The first electron miniband of a GaAs/AlGaAs superlattice with six layers in 13.5 nm

At zero in-plane momentum, an electron's envelope u(z) has H = −(d/dz) p (d/dz) + V, with p = (38.1/m) meV nm² for a relative mass m. These model layers repeat without end:

layer | material | d (nm) | V (meV) | m
1 | Al0.3Ga0.7As | 2 | 250 | 0.092
2 | GaAs | 3.5 | 0 | 0.067
3 | Al0.1Ga0.9As | 1.5 | 85 | 0.075
4 | Al0.3Ga0.7As | 2 | 250 | 0.092
5 | GaAs | 3 | 0 | 0.067
6 | Al0.1Ga0.9As | 1.5 | 85 | 0.075

Enclose miniband 1 for all Bloch vectors, in meV.

All bounds are rounded outwards (lower ones down, upper ones up). Widths, gaps and percentages come from the printed bounds.

A free (Neumann) cut lets u jump, so it can only lower the levels. A hard (Dirichlet) one forces u = 0, and can only raise them. Neither leaves any dependence on the Bloch vector. Cutting all six interfaces leaves boxes with levels V + p(jπ/d)², from j = 0 if free and j = 1 if hard. Here p ≈ 414.1, 568.7, 508.0, 414.1, 568.7, 508.0 and pπ²/d² ≈ 1022, 458.2, 2228, 1022, 623.6, 2228. Rounded outwards, the free levels start 0, 0 and the hard ones 459, 624.

Cutting through the middles of layers 1 and 4 leaves two wells.

between layers | lowest free levels ≥ | lowest hard levels ≤
1 and 4 | 69.7, 257.0 | 120.7, 464.4
4 and 1 | 78.1 | 140.3

Sorted, these put miniband 1 in [69.7, 120.7] and miniband 2 above 78.1, which doesn't separate them.

Each level is certified by a count. A layer's solution with end values u and w gives ⟨H − E⟩ = a(u² + w²) − 2buw, where q = √(|E − V|/p), a = pq cot qd and b = pq/sin qd (hyperbolic if E < V). Adding these forms gives an exact Schur complement, a cyclic matrix in which neighbouring interfaces couple by −b (the last by +b if u is antiperiodic). So the levels below E number Σ ⌊qd/π⌋, over layers with E > V, plus that matrix's negative pivots (Wittrick–Williams).

By Floquet theory the bottom of miniband 1 is the first periodic level. At E = 74.1, with p and q unrounded in the later columns:

layer | E − V | q | qd | a | b
1 | −175.9 | 0.6517 | 1.303 | 312.89 | 158.28
2 | 74.1 | 0.3610 | 1.263 | 65.16 | 215.37
3 | −10.9 | 0.1465 | 0.220 | 344.10 | 335.96
4 | −175.9 | 0.6517 | 1.303 | 312.89 | 158.28
5 | 74.1 | 0.3610 | 1.083 | 108.93 | 232.38
6 | −10.9 | 0.1465 | 0.220 | 344.10 | 335.96

From the interface before layer 1, the diagonal is 656.99, 378.05, 409.26, 656.99, 421.82, 453.03 and the corner entry −335.96. These rounded entries have pivots 657, 340, 273, 243, 319, 1.4, of the same signs as the exact ones, so the count is 0 + 0 = 0 and the bottom is above 74.1.

The top of miniband 1 is the first antiperiodic level. At E = 90.2:

layer | E − V | q | qd | a | b
1 | −159.8 | 0.6212 | 1.242 | 304.03 | 162.04
2 | 90.2 | 0.3983 | 1.394 | 40.48 | 230.07
3 | 5.2 | 0.1012 | 0.152 | 336.06 | 339.97
4 | −159.8 | 0.6212 | 1.242 | 304.03 | 162.04
5 | 90.2 | 0.3983 | 1.195 | 89.41 | 243.49
6 | 5.2 | 0.1012 | 0.152 | 336.06 | 339.97

From the interface before layer 1, the diagonal is 640.09, 344.51, 376.54, 640.09, 393.44, 425.47 and the corner entry 339.97. These rounded entries have pivots 640, 303, 202, 68.3, 8.9, −9.3, of the same signs as the exact ones, so the count is 0 + 1 = 1 and the top is below 90.2.

Bisecting on the same count gives the levels for each choice of cut:

cut at | bottom ≥ | top ≤ | excess over the last row's width | time
every interface | 0 | 459 | 2769% | –
every barrier | 69.7 | 120.7 | 219% | 0.2 s
middle of layer 1 only | 71.8 | 96.0 | 51% | 0.1 s on average
middle of layer 2 only | 69.9 | 101.2 | 96% | –
middle of layer 3 only | 55.4 | 100.3 | 181% | –
middle of layer 4 only | 74.1 | 92.8 | 17% | –
middle of layer 5 only | 72.0 | 90.2 | 14% | –
middle of layer 6 only | 62.3 | 90.7 | 78% | –
no cut | 74.19 | 90.19 | – | 75 ms

The free cut in layer 1 loses about 2.4 at the bottom. Adding γu² just after it and subtracting γu² just before it changes nothing in the uncut crystal, but makes the bound 73.54 at γ = 33, 74.19 at γ = 67 and 70.85 at γ = 130 meV nm. These γ are chosen from the uncut crystal's edge state, as about half, once and twice its p(du/dz)/u ≈ 66.8 there.

With no cut, the bottom is also at most 74.20 and the top at least 90.18, so the width lies in [15.98, 16.00]. Miniband 2 starts in [101.19, 101.20], so the gap above lies in [11.00, 11.02].